When does the finite-range well (1 − r²)/r first bind in two dimensions, |m| = 1? Pointwise and averaged bounds

Take H = −∇² − g v(r) (ħ = 1, mass ½) in the continuum in two dimensions, with v(r) = (1 − r²)/r for r < 1 and v = 0 beyond. Bound states with |m| = 1 appear at g = g₁, g₂, …. Write the radial function at zero energy as r f, and bound g₁ by iterating from f₀ = 1. Compare the start 1 − r²/2, and the case of |m| = 2.

Bounds are rounded outwards (lower ones down, upper ones up), and Temple's parameter ρ is rounded down. Errors and gaps come from the printed numbers.

Let h = Gf be the bounded solution of −h″ − 3h′/r = v f on r ≤ 1 with h′(1) = −2h(1), which joins on to the radial function 1/r outside. G has a positive kernel and eigenvalues 1/gⱼ, so g₁ lies between the extremes of f/Gf for any positive f (Collatz–Wielandt). Put fₙ₊₁ = Gfₙ.

v f₀ = 1/r − r
f₁ = 1/3 − r/3 + r³/15
f₀/f₁ has its minimum 1/(1/3) = 3 at r = 0, and has its maximum 1/(1/15) = 15 at r = 1. Indeed f₀ − 3f₁ = r(5 − r²)/5 ≥ 0.
v f₁ = 1/(3r) − 1/3 − r/3 + 2r²/5 − r⁴/15
f₂ = 13/180 − r/9 + r²/24 + r³/45 − r⁴/60 + r⁶/720
f₁/f₂ has its minimum (1/3)/(13/180) = 60/13 ≈ 4.6154 at r = 0, and has its maximum (1/15)/(7/720) = 48/7 ≈ 6.8571 at r = 1.
v f₂ = 13/(180r) − 1/9 − 11r/360 + 2r²/15 − 7r³/120 − r⁴/45 + 13r⁵/720 − r⁷/720
f₃ = 3047/226800 − 13r/540 + r²/72 + 11r³/5400 − r⁴/180 + r⁵/600 + r⁶/2160 − 13r⁷/45360 + r⁹/71280
f₂/f₃ has its minimum (13/180)/(3047/226800) = 16380/3047 ≈ 5.3758 at r = 0, and has its maximum (7/720)/(283/178200) = 3465/566 ≈ 6.1219 at r = 1. Then f₄ is found in the same way, but not written out.

G is symmetric, so aᵢ₊ⱼ = ∫₀¹ r³ v fᵢ fⱼ dr depends only on i + j, and each aₖ/aₖ₊₁ is a Rayleigh quotient above g₁.
a₀ = 1/3 − 1/5 = 2/15 ≈ 0.1333333
a₁ = 1/9 − 1/12 − 1/15 + 1/15 − 1/120 = 7/360 ≈ 0.01944444, a₀/a₁ = 48/7 ≈ 6.857143
a₂ = 13/540 − 1/36 − 11/1800 + 1/45 − 1/120 − 1/360 + 13/6480 − 1/7920 = 283/89100 ≈ 0.003176207, a₁/a₂ = 3465/566 ≈ 6.121908
a₃ = 4993/9355500 ≈ 0.0005336968, a₂/a₃ = 29715/4993 ≈ 5.951332
a₄ ≈ 0.00009041718, a₃/a₄ ≈ 5.902603

Temple's inequality needs a number ρ ≤ g₂. Here Tr G = ∫₀¹ r v dr/2 = 1/3 ≈ 0.33333, so g₁ ≤ a₁/a₂ ≤ 6.122 gives g₂ ≥ 1/(1/3 − 1/6.122) ≥ 5.88, which is no use, being below g₁. Likewise Tr G² = 1/30 ≈ 0.033333 gives g₂ ≥ 12.2. With ρ = 12.2, g₁ ≥ (ρaₖ₊₁ − aₖ)/(ρaₖ₊₂ − aₖ₊₁) if the numerator is positive, and k = 0 gives about 0.103889/0.0193053. The row for fₙ gives the extremes of fₙ₋₁/fₙ, and then Temple's lower and Rayleigh's upper bound from the unrounded moments up to a₂ₙ, each pair with its relative gap.

iterate | least ratio | greatest | gap/g₁ | Temple | Rayleigh | gap/g₁
f₁ | 3.00 | 15.00 | 204% | 5.38 | 6.13 | 13%
f₂ | 4.61 | 6.86 | 38% | 5.856 | 5.903 | 0.80%
f₃ | 5.37 | 6.13 | 13% | 5.8783 | 5.8828 | 0.077%
f₄ | 5.69 | 5.952 | 4.5% | 5.88024 | 5.88072 | 0.0082%

A validated node count gives 5.880470 < g₁ < 5.880471, and g₂ ≈ 17.91. Measured from the middle of that interval, the last step divided the least ratio's error by 2.7 and Rayleigh's by 9.3. Knowing g₂ ≥ 17.9 would raise Temple's bound at f₂ to 5.8786, and cut its error from 0.42% to 0.032%.

Starting instead from f₀ = 1 − r²/2:
v f₀ = 1/r − 3r/2 + r³/2
f₁ = 3/10 − r/3 + r³/10 − r⁵/70
f₀/f₁ has its minimum 1/(3/10) = 10/3 ≈ 3.3333 at r = 0, and has its maximum (1/2)/(11/210) = 105/11 ≈ 9.5455 at r = 1. Indeed f₀ − (10/3)f₁ = r(140 − 63r − 42r² + 6r⁴)/126 ≥ 0.
v f₁ = 3/(10r) − 1/3 − 3r/10 + 13r²/30 − 4r⁴/35 + r⁶/70
f₂ = 209/3360 − r/10 + r²/24 + r³/50 − 13r⁴/720 + r⁶/420 − r⁸/5600
f₁/f₂ has its minimum (3/10)/(209/3360) = 1008/209 ≈ 4.8230 at r = 0, and has its maximum (11/210)/(101/12600) = 660/101 ≈ 6.5347 at r = 1.
a₀ = 1/3 − 2/5 + 5/28 − 1/36 = 53/630 ≈ 0.08412698
a₁ = 1/10 − 1/12 − 9/100 + 1/10 + 3/140 − 139/3360 + 1/140 − 1/1680 = 223/16800 ≈ 0.01327381, a₀/a₁ = 4240/669 ≈ 6.337818
a₂ = 208903/94594500 ≈ 0.002208405, a₁/a₂ = 10045035/1671224 ≈ 6.010586
So a₁/a₂ gives g₁ ≤ 6.02, an error of 2.4% instead of 4.2%, and f₁/f₂ lies between 4.82 and 6.54, a gap of 29% instead of 38%.

For |m| = 2, the radial function is r²f, −h″ − 5h′/r = v f with h′(1) = −4h(1), and aᵢ₊ⱼ = ∫₀¹ r⁵ v fᵢ fⱼ dr. From f₀ = 1:
v f₀ = 1/r − r
f₁ = 1/6 − r/5 + r³/21
f₀/f₁ has its minimum 1/(1/6) = 6 at r = 0, and has its maximum 1/(1/70) = 70 at r = 1. Indeed f₀ − 6f₁ = 2r(21 − 5r²)/35 ≥ 0.
v f₁ = 1/(6r) − 1/5 − r/6 + 26r²/105 − r⁴/21
f₂ = 41/2520 − r/30 + r²/60 + r³/126 − 13r⁴/1680 + r⁶/1260
f₁/f₂ has its minimum (1/6)/(41/2520) = 420/41 ≈ 10.244 at r = 0, and has its maximum (1/70)/(1/1680) = 24 at r = 1.
a₀ = 1/5 − 1/7 = 2/35 ≈ 0.05714286
a₁ = 1/30 − 1/30 − 1/42 + 13/420 − 1/210 = 1/420 ≈ 0.002380952, a₀/a₁ = 24
a₂ = 41/12600 − 1/180 + 1/17640 + 13/2520 − 41/15120 − 1/1260 + 43/55440 − 1/16380 = 2329/18918900 ≈ 0.0001231044, a₁/a₂ = 45045/2329 ≈ 19.34092
a₃ ≈ 6.8457305×10⁻⁶, a₂/a₃ = 230160/12799 ≈ 17.98265
a₄ ≈ 3.9189564×10⁻⁷, a₃/a₄ ≈ 17.46825
Tr G³ = 9/39200 ≈ 0.00022959 and g₁ ≤ a₁/a₂ ≤ 19.35 allow ρ = 22.1. Temple's quotient at f₂ is about 0.0000281862/(1.81516×10⁻⁶), so the moments give 15.5 ≤ g₁ ≤ 17.47, while f₁/f₂ lies between 10.2 and 24.0. These gaps are 12% and 81% of the node count's g₁ ≈ 17.07.